Bottom of the lowest band, from local energies, in a rectangular lattice with plane group p2gg

A particle in the infinite continuum has H = −∇² + V, where

V = 1.5 C₁ + C₂
C₁ = cos x cos y
C₂ = sin x sin 2y

The coordinates are the phases bᵢ·r of the cell's reciprocal basis, so ∇² = ∂x² + 0.75∂y², with energies in units of ħ²b₁²/2m. Reciprocal vectors G = (h, j) have integer entries, and |G|² = h² + 0.75j². Bound the least energy E₀, which is measured from V's mean.

Bounds are rounded outwards (lower ones down, upper ones up). Percentages come from the printed numbers.

Term by term V ≥ −(1.5×1 + 1×1) = −2.5, and subdividing the cell proves V ≥ v = −1.57. To improve on E₀ ≥ −1.57, write H = (∇ + ∇S)†·(∇ + ∇S) + ε, with S real and periodic. Here ε = V + ∇²S − |∇S|² is the local energy of exp(−S). The first term is nonnegative and annihilates exp(−S), so min ε ≤ E₀ ≤ max ε (Barta).

Build S from C₁ and C₂. Each symmetrized wave C below has −∇²C = tC, so its coefficient in ∇Cᵢ·∇Cⱼ is that in CᵢCⱼ times (tᵢ + tⱼ − t)/2.

wave | t | size at most
C₁ | 1.75 | 1
C₂ | 4 | 1
C₃ = cos 2y | 3 | 1
C₄ = cos 2x | 4 | 1
C₅ = sin 2x sin y | 4.75 | 1
C₆ = cos 2x cos 2y | 7 | 1
C₇ = sin 2x sin 3y | 10.75 | 1
C₈ = cos 4y | 12 | 1
C₉ = cos 2x cos 4y | 16 | 1

C₁² = 1/4 + (1/4) C₃ + (1/4) C₄ + (1/4) C₆, so |∇C₁|² = 7/16 + (1/16) C₃ − (1/16) C₄ − (7/16) C₆
C₁C₂ = (1/4) C₅ + (1/4) C₇, so ∇C₁·∇C₂ = (1/8) C₅ − (5/8) C₇
C₂² = 1/4 − (1/4) C₄ − (1/4) C₈ + (1/4) C₉, so |∇C₂|² = 1 − (1/2) C₄ + (1/2) C₈ − C₉

For S = s₁C₁ + s₂C₂, ε has mean −0.4375 s₁² − s₂², and its terms include C₁ times 1.5 − 1.75 s₁ and C₂ times 1 − 4 s₂.

The coefficients 6/7 and 0.25 would make ∇²S cancel V. Tuned for a term-by-term estimate, S = 0.69 C₁ + 0.25 C₂ gives
ε = −0.27079375 + 0.2925 C₁ − 0.02975625 C₃ + 0.06100625 C₄ − 0.043125 C₅ + 0.20829375 C₆ + 0.215625 C₇ − 0.03125 C₈ + 0.0625 C₉.
The waves add up to at most 0.9441 in size, so E₀ ≥ −1.215.

Tuned for the true minimum, S = 0.58 C₁ + 0.19 C₂ gives
ε = −0.183275 + 0.485 C₁ + 0.24 C₂ − 0.021025 C₃ + 0.039075 C₄ − 0.02755 C₅ + 0.147175 C₆ + 0.13775 C₇ − 0.01805 C₈ + 0.0361 C₉.
Subdivision proves −0.579 ≤ ε ≤ 0.49 everywhere.

Since min ε is concave in S, it can be maximized numerically, and then proved by subdivision. The listed waves join S in order of their terms' sizes in the last ε above. The shortfall is measured from the upper end of −0.351040 ≤ E₀ ≤ −0.351039, which Ritz's method and a Schur complement give in 456 fully symmetric functions (the ground state is positive, so it has that symmetry).

waves in S | rounded coefficients of C₁, C₂ | E₀ ≥ | relative shortfall | time
C₁ and C₂ | 0.58, 0.19 | −0.579 | 65% | 33 ms
+ C₆, C₇ | 0.71, 0.22 | −0.457 | 30% | 22 ms
+ C₄, C₅, C₉ | 0.73, 0.22 | −0.450 | 28% | 48 ms
+ C₃, C₈ | 0.75, 0.23 | −0.403 | 15% | 64 ms
+ 9 more from the previous row's ε | 0.80, 0.24 | −0.363 | 3.4% | 0.2 s
+ 18 more from the previous row's ε | 0.81, 0.24 | −0.35186 | 0.23% | 0.7 s

Second-order perturbation theory gives −1.5²×(1/4)/1.75 − 1²×(1/4)/4 ≈ −0.3839, which is provably too low, by about 9.4% of |E₀|.

Scale V by λ, and compare the first row's bound and relative shortfall with those of the Schur complement on the 5 functions of least t, which lowers λV among the rest to a floor proved afresh for each λ. Barta's bounds use the unrounded coefficients.

λ | E₀ at most | floor of λV | rounded coefficients in S | Barta | Schur
0.25 | −0.0238421 | −0.391 | 0.20, 0.059 | −0.0539 (126%) | −0.0238451 (0.013%)
1 | −0.351039 | −1.57 | 0.58, 0.19 | −0.579 (65%) | −0.3535 (0.70%)
4 | −3.34 | −6.26 | 1.3, 0.50 | −3.90 (17%) | −3.84 (15%)
16 | −18.99 | −25.1 | 2.6, 1.2 | −19.84 (4.5%) | −25.8 (36%)

Barta's bound is the higher only at λ = 16.